Weighted cluster bounds for the spinless t–V model on the breathing kagome lattice at n = 1/2

Spinless fermions move on an infinite two-dimensional lattice with sites A, B and C in each cell. Each cell's bonds, with the far end's cell offset in brackets, are of two types:
  α (up triangles): A–B, A–C, B–C, with t = 1, V = −0.5
  β (down triangles): B–A(1,0), C–A(0,1), B–C(1,−1), with t = 0.8, V = −0.4
Each site has four bonds.

  H = Σ_bonds [−t T_ij + V q_i q_j],

with T_ij = c†_i c_j + h.c. and q_i = n_i − ½. There are n = 1/2 fermions per site, or 3/2 per cell, and e is the ground-state energy per site. How well do clusters of 2 to 14 sites bound e from below?

Bounds are rounded outwards (lower ones down, upper ones up). Unless stated otherwise, gaps and percentages come from the printed numbers.

Single bonds. First write H as a sum of two-site operators h.
  α, 3 per cell: h = −T_12 − 0.5 q_1 q_2. With N = 0 to 2 fermions the lowest levels are −0.125, −0.875 and −0.125.
  β, 3 per cell: h = −0.8 T_12 − 0.4 q_1 q_2. The levels are −0.1, −0.7 and −0.1.
The minima add, so e ≥ [3 × (−0.875) + 3 × (−0.7)]/3 = −1.5750.

Upper bounds come from trial states. Uncorrelated sites, filled at random, have energy 0. A Hartree–Fock state with about equal densities on all sites gives e ≤ −0.7375. Separate strips holding 8/9 of the bonds, in matrix-product states of bond dimension 50, give e ≤ −0.6901. A gap is the distance from a lower bound to −0.7375, relative to the energy 0.7375 gained over the uncorrelated sites.

Anderson's clusters. Averaging a ground state over the lattice's symmetries keeps its energy and gives equivalent terms equal means. All sites are equivalent. So if a cluster operator h has the same total coefficient, for each type of term, as one cell of H − μ Σ q_i, then 3e = ⟨h⟩, which is at least the lowest level λ of h over all sectors of particle number. Each bound has its own best μ, and a cluster's means refer to a mixture of the lowest states of h with the right density. The table gives the lower bound on e when each total is shared equally, and when the shares are optimized. Sites are named by position, so B10 is site B of cell (1,0).
row | sites | shape | bonds | largest sector | equal weights | optimized | gap | seconds
(a) | A01 B01 C10 | path | 1α 1β | 3 | −1.1704 | −1.1704 | 59% | <0.1
(b) | A00 B00 C00 A01 | triangle, one dangling site | 3α 1β | 6 | −1.1049 | −0.9699 | 32% | <0.1
(c) | A01 B01 C01 C10 A11 | two triangles | 3α 3β | 10 | −0.8775 | −0.8453 | 15% | <0.1
(d) | A00 B00 C00 A01 B01 C01 | two triangles | 6α 1β | 20 | −1.0584 | −0.9378 | 27% | <0.1
(e) | A01 B01 C01 A10 C10 A11 | two triangles, one dangling site | 4α 3β | 20 | −0.9505 | −0.8453 | 15% | 0.2
(f) | A01 B01 C01 A10 B10 C10 A11 | three triangles | 6α 3β | 35 | −0.8693 | −0.8314 | 13% | 0.1
(g) | A00 B00 C00 A01 B01 C01 A10 C10 | two triangles, 6-ring | 7α 3β | 70 | −0.9425 | −0.9243 | 25% | 0.2
(h) | A01 B01 C01 A10 B10 C10 A11 B11 | three triangles, one dangling site | 7α 3β | 70 | −0.9006 | −0.8181 | 11% | 0.2
(i) | A00 B00 C00 A01 B01 C01 A10 B10 C10 | three triangles, 6-ring | 9α 3β | 126 | −0.9242 | −0.9093 | 23% | 0.2
(j) | A01 B01 C01 A10 B10 C10 A11 B11 C11 | four triangles | 9α 3β | 126 | −0.8618 | −0.7912 | 7.3% | 0.2
(k) | A01 B01 C01 A02 B02 C02 C10 A11 B11 C11 | four triangles, 6-ring | 9α 5β | 252 | −0.8664 | −0.8225 | 12% | 0.7
(l) | A01 B01 C01 A02 B02 C10 A11 B11 C11 A12 | four triangles, 6-ring | 7α 7β | 252 | −0.8832 | −0.8248 | 12% | 4
(m) | B02 A11 B11 C11 A12 B12 C12 C20 A21 B21 C21 A22 | six triangles, 6-ring | 9α 9β | 924 | −0.8505 | −0.8128 | 10% | 0.6
(n) | A02 B02 C02 A11 B11 C11 A12 B12 C12 C20 A21 B21 C21 A22 | seven triangles, 6-ring | 12α 9β | 3432 | −0.8378 | −0.7886 | 6.9% | 6
With equal weights (d), (e), (g), (h), (i), (k) and (l) each lose to some smaller cluster. Optimized, (f) with 7 sites beats every equal-weight row.

Number the sites as listed, from 1. Row (b) has bonds α 12 13 23, β 34. Its optimized weights, at μ = −0.08, round to
  h = −0.21 T_12 − 2.79(T_13 + T_23)/2 − 2.4 T_34 + 0.18 q_1 q_2 − 1.68(q_1 q_3 + q_2 q_3)/2 − 1.2 q_3 q_4 − 0.46(q_1 + q_2)/2 + 0.15 q_3 + 0.55 q_4.
With 0, 1, 2, … fermions the lowest levels are about −0.80, −2.910, −2.910, −2.908, −0.56. The proved minimum gives e ≥ −2.9103/3 = −0.9701. A separate certificate, not shown, has less rounded coefficients, and its own minimum over all particle numbers gives −0.9699.

Row (c) has bonds α 12 13 23, β 24 25 45. Its optimized weights, at μ = 0.12, round to
  h = −2.75(T_12 + T_23)/2 − 0.25 T_13 − 2.35(T_24 + T_25)/2 − 0.05 T_45 − 1.13(q_1 q_2 + q_2 q_3)/2 − 0.37 q_1 q_3 − 0.9(q_2 q_4 + q_2 q_5)/2 − 0.3 q_4 q_5 − 0.29(q_1 + q_3)/2 − 0.12 q_2 + 0.05(q_4 + q_5)/2.
The levels are about −0.50, −2.539, −2.536, −2.540, −2.535, −0.86. The proved minimum gives e ≥ −2.5397/3 ≥ −0.8466. A separate certificate with less rounded coefficients gives −0.8453.

Row (e) has bonds α 12 13 23 45, β 25 26 56. Its optimized weights, at μ = 0.12, round to
  h = −2.75(T_12 + T_23)/2 − 0.25 T_13 − 1.17 T_25 − 1.17 T_26 − 0.06 T_56 − 1.13(q_1 q_2 + q_2 q_3)/2 − 0.37 q_1 q_3 − 0.45 q_2 q_5 − 0.45 q_2 q_6 − 0.3 q_5 q_6 − 0.29(q_1 + q_3)/2 − 0.12 q_2 + 0.02 q_5 + 0.03 q_6.
The levels are about −0.50, −2.537, −2.539, −2.539, −2.533, −2.527, −0.86. The proved minimum gives e ≥ −2.5387/3 ≥ −0.8463. A separate certificate with less rounded coefficients gives −0.8453.

Row (j) has bonds α 12 13 23 45 46 56 78 79 89, β 26 27 67. In its certificate, at μ = 0.48, h is the sum over rows of the coefficient times the average of the operators.
operators | equal share | mean at equal shares (uncertified) | optimized coefficient, rounded
T_ij on α bonds, total −3:
  T_12, T_23, T_46, T_56, T_78, T_79 | 2/3 | 0.31 | −2.73
  T_13, T_45, T_89 | 1/3 | 0.75 | −0.27
q_i q_j on α bonds, total −1.5:
  q_1 q_2, q_2 q_3, q_4 q_6, q_5 q_6, q_7 q_8, q_7 q_9 | 2/3 | −0.02 | −1.62
  q_1 q_3, q_4 q_5, q_8 q_9 | 1/3 | −0.14 | 0.12
q_i, total −1.44:
  q_1, q_3, q_4, q_5, q_8, q_9 | 2/3 | 0.04 | −0.55
  q_2, q_6, q_7 | 1/3 | −0.08 | −0.89
The terms that leave no choice add −2.4(T_26 + T_27 + T_67)/3 − 1.2(q_2 q_6 + q_2 q_7 + q_6 q_7)/3.
The levels are about 0.04, −1.47, −1.91, −2.376, −2.373, −2.372, −2.371, −2.371, −1.81, −1.40. The proved minimum gives e ≥ −2.3763/3 = −0.7921. A separate certificate with less rounded coefficients gives −0.7912. Equal weights let ⟨T_13⟩ exceed ⟨T_12⟩ by 0.44, and the optimum brings both to about 0.46.

Reweighting (j) gains 0.0706, or 57% of its gap at equal weights. By the unrounded bounds of separate runs, reweighting only T_ij gives 85% of that gain, only q_i q_j gives 55% and only q_i gives 32%. Reweighting all but T_ij gives 68%, all but q_i q_j gives 96% and all but q_i gives 93%.

The gap 0.0537 of (j) splits among the terms of H by the difference of their uncertified means:
term | coefficient per site | mean in the bound | in the best trial state | part of the gap
T_ij on α bonds | −1 | 0.4583 | 0.4505 | 0.008
T_ij on β bonds | −0.8 | 0.4651 | 0.4118 | 0.043
q_i q_j on α bonds | −0.5 | −0.0407 | −0.0507 | 0.005
q_i q_j on β bonds | −0.4 | −0.0470 | −0.0424 | −0.002

Result: −0.7886 ≤ e ≤ −0.7375, a gap of 6.9%. The lower bound comes from row (n), by a separate certificate that is not shown.